Exactly solvable pieces for the SU(4) Heisenberg model on the ruby lattice with centred triangles, J = (1/4, 1, 3/4)

SU(4) spins, each with four colours, sit on the infinite ruby lattice with centred triangles. Its 2D cell has eight sites (A1 to A6, B1, B2), and A6(0,1) is A6 shifted by (0,1) cells. Each cell's 18 bonds form three symmetry classes:
class 1, J₁ = 1/4: A1–A2, A1–A5, A2–A5, A3–A4, A3–A6, A4–A6 (making triangles)
class 2, J₂ = 1: A1–A3, A1–A6(0,1), A2–A3(1,0), A2–A4(0,1), A4–A5, A5–A6(1,0) (making hexagons)
class 3, J₃ = 3/4: A1–B2, A2–B2, A3–B1, A4–B1, A5–B2, A6–B1 (spokes, making three-arm stars)
H = Σ J Pᵢⱼ counts each bond once, and Pᵢⱼ swaps two sites' colours. Bound the ground-state energy per site, e.

Decimal bounds are rounded outwards (lower ones down, upper ones up). Gaps and percentages come from the printed numbers.

Let pₖ be the mean of ⟨P⟩ over class k. The classes have 3/4, 3/4 and 3/4 bonds per site, so e = (3/16)p₁ + (3/4)p₂ + (9/16)p₃. An operator inequality on a small piece, averaged over its symmetry copies, constrains p₁, p₂ and p₃ in any state. Minimizing e under such constraints gives a lower bound. A piece's sites are numbered as listed. The sum C of all swaps within a set equals Σ (column − row) over the boxes of its Young diagram, which has at most four rows, and subsets' diagrams combine by the Littlewood–Richardson rule. Diagrams are given by row lengths, in the order of the C terms.

Single bonds allow −1 ≤ p₁, p₂, p₃ ≤ 1, so e ≥ −3/2, with the optimum p = (−1, −1, −1).

Stars.
(a) On the four-arm star {A1, A2, A3, B2, A6(0,1)}, P₁₂+P₁₃+P₁₄+P₁₅ = C(1…5) − C(2…5) has minimum −3, at [2,1³] [2,1,1] (C = −5, −2), and next −2, for example at [2,2,1] [2,2] (C = −2, 0). Its bonds 1–2 (class 1), 1–3, 1–5 (class 2) and 1–4 (class 3) give p₁ + 2p₂ + p₃ ≥ −3, which the last optimum's −4 violates.
By p₂ ≥ −1, p₃ ≥ −1 and (a), e = (3/8)p₂ + (3/8)p₃ + (3/16)(p₁ + 2p₂ + p₃) ≥ −3/8 − 3/8 − 9/16 = −21/16, now at p = (0, −1, −1).

Simplices gain nothing, as p = (0, −1, −1) still satisfies all 3 inequalities kept for these pieces, which aren't listed here.

Complete multipartite pieces gain nothing, as p = (0, −1, −1) still satisfies both inequalities kept for these pieces: 2p₁ + 2p₃ ≥ −4, from equal weights on the square {A1, A2, A5, B2} (opposite corners first); and 2p₁ + 2p₂ ≥ −4, from equal weights on the square {A1, A4, A3, A5} (opposite corners first).

Pieces with weighted inner bonds.
(b) On the tetrahedron {B1, A3, A4, A6}, 3(P₁₂+P₁₃+P₁₄) − (P₂₃+P₂₄+P₃₄) = 3C(1…4) − 4C(2…4) has minimum −6, at [1⁴] [1³] (C = −6, −3), [2,1,1] [2,1] (C = −2, 0) and [3,1] [3] (C = 2, 3), and next 0. Its bonds 2–3, 2–4, 3–4 (class 1) and 1–2, 1–3, 1–4 (class 3), counted with their weights, give −3p₁ + 9p₃ ≥ −6, which the last optimum's −9 violates.
The new optimum also rests on a piece of an earlier kind.
(c) On the five-arm star {A1, A2, A3, A5, B2, A6(0,1)}, P₁₂+P₁₃+P₁₄+P₁₅+P₁₆ = C(1…6) − C(2…6) has minimum −3, at [2,2,1,1] [2,2,1] (C = −5, −2) and [3,1³] [3,1,1] (C = −3, 0), and next −2, for example at [3,2,1] [3,2] (C = 0, 2). Its bonds 1–2, 1–4 (class 1), 1–3, 1–6 (class 2) and 1–5 (class 3) give 2p₁ + 2p₂ + p₃ ≥ −3, which the last optimum's −3 just meets.
By p₂ ≥ −1, (c) and (b), e = (3/7)p₂ + (9/56)(2p₁ + 2p₂ + p₃) + (5/112)(−3p₁ + 9p₃) ≥ −3/7 − 27/56 − 15/56 = −33/28, now at p = (−1/7, −1, −5/7).

Trial states give upper bounds.
A group of n sites, antisymmetrized in n colours, has P = −1 inside. Between groups of n and m sites with s colours in common, ⟨P⟩ = s/(nm).
Colour {A1, A3} with 1,2, {A2, B2} with 3,4, {A4, A5} with 1,2 and {A6, B1} with 3,4, and repeat in every cell. Then p₁ = (4 × 0 + 2 × 1/2)/6 = 1/6, p₂ = (2 × (−1) + 4 × 0)/6 = −1/3 and p₃ = (2 × (−1) + 4 × 0)/6 = −1/3, so e ≤ −13/32 = −0.40625.
Colour {A1, A3, B1, B2} with 1,2,3,4 and {A2, A4(0,1), A5(0,1), A6(1,1)} with 1,2,3,4, and repeat in every cell. Then p₁ = 1/4, p₂ = (4 × (−1) + 2 × 1/4)/6 = −7/12 and p₃ = (2 × (−1) + 4 × 1/4)/6 = −1/6, so e ≤ −31/64 < −0.4843.
Random colours have e = 3/8, and the second state gains 55/64 on that.

Each row keeps the pieces above it, except in the last column. Gaps run from the exact fractions above to the −31/64 of the second state, relative to that gain.
pieces added | inequalities kept for these pieces (the strongest for each left side) | e ≥ | gap | e ≥ from these and single bonds
single bonds | 6 | −1.5000 | 118% | −1.5000
stars | 14 | −1.3125 | 96% | −1.3125
simplices | 3 | −1.3125 | 96% | −1.5000
complete multipartite pieces | 2 | −1.3125 | 96% | −1.5000
pieces with weighted inner bonds | 40 | −1.1786 | 81% | −1.5000
Of the inequalities kept in all rows together, 54 aren't printed above, as no bound in the table needs them.

So −1.1786 ≤ e ≤ −0.4843. The second state leaves slack 5/12 in p₂ ≥ −1, 13/6 in (c) and 15/4 in (b). Multiplied by 3/7, 9/56 and 5/112, that is 26%, 50% and 24% of the gap of 311/448. With e ≤ −31/64, single bonds and the lettered inequalities force p₂ ≤ 0.355; p₃ ≤ 0.767.

Varying J₁ alone needs no new inequality. The bound is then a broken line:
J₁ | optimal p | e ≥
0 to 11/12 | (−1/7, −1, −5/7) | −129/112 − (3/28)J₁
11/12 to 2 | (−1, 0, −1) | −9/16 − (3/4)J₁